Barta bounds for the 3dδ level of AlN¹⁹⁺ at R = 1.2

An electron in ℝ³ has H = −½Δ − 13/r_A − 7/r_B in atomic units, with A and B fixed 1.2 apart. With ξ = (r_A+r_B)/1.2 and η = (r_B−r_A)/1.2, 3dδ is ρ²e^(2iφ)f(ξ)g(η), in cylindrical ρ and φ, where f has no node and g has no node. We enclose its energy E without any integral.

Bounds are rounded outwards (lower ones down, upper ones up). Gaps come from the printed bounds.

The atomic ψ = ρ²e^(2iφ)exp(−(13/3)r_A) has Hψ/ψ = −169/18 − 7/r_B, which has no floor. With both cusps, ρ²e^(2iφ)exp(−(13/3)r_A − (7/3)r_B) has Hψ/ψ = −109/9 − (91/9)cos θ, where AB subtends θ at the electron, so −200/9 ≤ E ≤ −2.

For E = −(25/18)p², 2r_Ar_B(H−E) acts on fg as the sum of
X = −(ξ²−1)∂² − 6ξ∂ + p²(ξ²−1) − 24ξ and Y = −(1−η²)∂² + 6η∂ + p²(1−η²) − 7.2η.
X's lowest eigenvalue α and Y's lowest β grow with p and cancel at 3dδ, so α + β ≥ 0 at some p proves E ≥ −(25/18)p². By Barta's inequality they lie within the ranges of Xf/f and Yg/g for positive trial functions.

From below, take p = 3.3, t = (ξ−1)/(ξ+1) in [0,1), and f = (ξ+1)^(0.64) e^(−3.3ξ)h(t). Then Xf/f has the term (6.6×3.64 − 24)ξ ≥ 0.024, and the rest is −6.144 − 1.690t − [t(1−t)²h″ + (3 − 13.92t − 2.28t²)h′]/h. Put h = exp(∫v dt) with v = 0.1. That makes the rest
−6.444 − 0.308t + 0.248t² − 0.01t³,
whose turning and end values are −6.444 at t = 0, −6.542 at 0.65 and −6.514 at 1. Adding the ξ term's 0.024, α ≥ −6.52.
Put g = exp(∫v dη) with v = 1.4 + 1.3η. Then Yg/g = 10.89 − 7.2η − 10.89η² − (1−η²)(3.26 + 3.64η + 1.69η²) + 6η(1.4 + 1.3η)
= 7.63 − 2.44η − 1.52η² + 3.64η³ + 1.69η⁴,
whose turning and end values are 6.600 at η = −1, 8.174 at −0.39, 6.585 at 0.53 and 9.000 at 1. So β ≥ 6.58, α + β ≥ 0.06, and E ≥ −(25/18)(3.3)² ≥ −15.13. Here and below, coefficients are shown rounded, but each step and value uses the exact ones.

From above, take p = 3.24, and f = (ξ+1)^(0.7) e^(−3.24ξ)h(t). Then Xf/f has the term (6.48×3.7 − 24)ξ ≤ −0.024, and the rest is −6.636 − 1.89t − [t(1−t)²h″ + (3 − 13.56t − 2.4t²)h′]/h. Put h = exp(∫v dt) with v = 0.12. That makes the rest
−6.996 − 0.2772t + 0.3168t² − 0.0144t³,
whose turning and end values are −6.9960 at t = 0, −7.0579 at 0.45 and −6.9708 at 1. Adding the ξ term's −0.024, α ≤ −6.994.
Put g = exp(∫v dη) with v = 1.84 + 0.52η. Then Yg/g = 10.4976 − 7.2η − 10.4976η² − (1−η²)(3.9056 + 1.9136η + 0.2704η²) + 6η(1.84 + 0.52η)
= 6.592 + 1.9264η − 3.7424η² + 1.9136η³ + 0.2704η⁴,
whose turning and end values are −0.7200 at η = −1, 6.8944 at 0.37, 6.8246 at 0.75 and 6.9600 at 1. So β ≤ 6.960, α + β ≤ −0.034, and E ≤ −(25/18)(3.24)² ≤ −14.58.

At p = 3.3, α's floor −6.52 becomes −7.81 without the coefficient 0.1. At p = 3.3, β's floor 6.58 becomes 0.60 without the coefficient 1.4 and −1.20 without the coefficient 1.3. Without (ξ+1)^(0.64), Xf/f would fall like −4.2ξ and give no bound.

Tuning p and the polynomials in the two exponents, of the listed degrees in t and η, gives these bounds on E. It starts from a fit to the finite-difference results below. The slack is how far the floors lie under α and β at the true p.
degrees | lower | upper | gap/(−E) | slack under α, β | time
0, 0 | −33.7 | −11.7 | 149% | 1, 14 | 2 ms
0, 1 | −22.3 | −14.2 | 55% | 1, 7 | 20 ms
1, 2 | −15.05 | −14.65 | 2.7% | 0.003, 0.4 | 60 ms
1, 3 | −14.799 | −14.730 | 0.47% | 0.003, 0.05 | 60 ms
2, 4 | −14.7697 | −14.7638 | 0.040% | 0.0003, 0.002 | 60 ms
3, 6 | −14.76880 | −14.76814 | 0.0045% | <10⁻⁶, 0.0005 | 90 ms
4, 8 | −14.768501 | −14.768427 | 0.00050% | <10⁻⁶, 7×10⁻⁵ | 0.1 s

Finite differences, uncertified, give E ≈ −14.7685 and α = −β ≈ −6.860. At degree 2, the best Yg/g touches its floor at −1.00 (weight 0.07) and 0.55 (weight 0.93), the weights being the Lagrange multipliers of the search for the highest floor. As a distribution these have ⟨η⟩ = 0.44 and ⟨η²⟩ = 0.35, against the true 0.45 and 0.30.